Young-diagram inequalities for an SU(3) strip with three sites, one triangle and one hexagon per cell

For each n ∈ ℤ, the sites aₙ, bₙ and cₙ have three states (colours), P swaps two sites, and

H = Σₙ [P(aₙ, bₙ) + P(aₙ, cₙ) + P(aₙ, bₙ₊₁) + P(bₙ, cₙ) + P(cₙ, aₙ₊₂)].

Bound the ground-state energy per cell, e, in exact rationals.

Bounds and percentage ranges are rounded outwards (lower ends down, upper ends up), but values after ≈ are rounded to the nearest. The gap and percentages come from the printed bounds.

Averaged over n, let x = ⟨P(aₙ, bₙ)⟩, y = ⟨P(aₙ, cₙ)⟩, z = ⟨P(aₙ, bₙ₊₁)⟩, u = ⟨P(bₙ, cₙ)⟩ and v = ⟨P(cₙ, aₙ₊₂)⟩, so that e = x + y + z + u + v. A block here is two groups of sites, with one coupling inside each and one between them. The sum P(A) of all swaps in a group equals Σ(column − row) over the boxes of its Young diagram, which has at most three rows and is written by row lengths. The swaps across are P(A; B) = P(A ∪ B) − P(A) − P(B), and α⊗β → γ gives the diagrams of A, B and A ∪ B. A block's lowest level is a linear inequality on the means, and a linear program combines these.

Single bonds give x ≥ −1, y ≥ −1, z ≥ −1, u ≥ −1 and v ≥ −1, so e ≥ −1 − 1 − 1 − 1 − 1 = −5. Such blocks of three gain nothing in x, y, z, u and v alone.

Blocks of four sites:
- P(b₁, c₁, b₂; a₁) is least for [21]⊗[1] → [211], at −2 − 0 = −2, so x + y + z ≥ −2 (the last optimum had −3).
- P(a₁, a₂, c₂; b₂) is least for [21]⊗[1] → [211], at −2 − 0 = −2, so x + z + u ≥ −2 (was −3).
- P(c₁, b₃, b₄; a₃) is least for [21]⊗[1] → [211], at −2 − 0 = −2, so x + z + v ≥ −2 (was −3).
- P(a₁, b₁, a₃; c₁) is least for [21]⊗[1] → [211], at −2 − 0 = −2, so y + u + v ≥ −2 (was −3).
Then e = (1/3)(x + y + z) + (1/3)(x + z + u) + (1/3)(x + z + v) + (2/3)(y + u + v) ≥ −2/3 − 2/3 − 2/3 − 4/3 = −10/3 ≈ −3.3333. An optimal point is x = −2/3, y = −2/3, z = −2/3, u = −2/3, v = −2/3.

Blocks of five sites:
- P(c₁, b₃, c₃, b₄; a₃) is least for [22]⊗[1] → [221], at −2 − 0 = −2, tied with [31]⊗[1] → [311], so x + y + z + v ≥ −2 (was −8/3).
Then e = (1/2)(x + y + z + v) + (1/2)(x + z + u) + (1/2)(y + u + v) ≥ −1 − 1 − 1 = −3. An optimal point is x = −1/2, y = 0, z = −1/2, u = −1, v = −1. Such blocks of six gain nothing in x, y, z, u and v alone.

All two-group blocks of up to six among nine consecutive sites (ordered a₁, b₁, c₁, a₂, …), with 24 unknowns, stay at −3.

From above, take products of antisymmetrized blocks. A swap is −1 inside one, and between blocks its mean is the chance of equal colours. Periods of 1, 2, 3 and 4 cells were searched.
- Single sites, repeated every cell: give colour 1 to a₁, colour 2 to b₁ and colour 3 to c₁. Then x = 0, y = 0, z = 0, u = 0 and v = 0, so e ≤ 0.
- Pairs, repeated every cell: antisymmetrize b₁c₁ in colours {1, 2}; give colour 3 to a₁. Then x = 0, y = 0, z = 0, u = −1 and v = 0, so e ≤ −1.
- Up to three sites, repeated every cell: antisymmetrize a₁b₁c₁ in a singlet. Then x = −1, y = −1, z = 1/3, u = −1 and v = 1/3, so e ≤ −7/3 ≈ −2.3333.

Numerically, weighted clusters of 9 sites certify e ≥ −2.859 (0.5 s for the best cluster tried), and a matrix-product state of bond dimension 32 certifies e ≤ −2.639 (4 s). The gap between the rational bounds −3 and −7/3 is 0.667, about 15% of the best upper bound's depth below the infinite-temperature energy of 5/3. By the numerical bounds, the rational lower bound's own error is 21 to 55% of that gap.

The matrix-product state has x = −0.870, y = −0.884, z = 0.006, u = −0.933 and v = 0.043 (uncertified).

With coupling J on the v bonds, e = x + y + z + u + Jv. The inequalities above give:

J | optimal x, y, z, u, v | e ≥
0 to 1 | −1, −1, 0, −1, 0 | −3
1 to 4 | −1/2, 0, −1/2, −1, −1 | −2 − J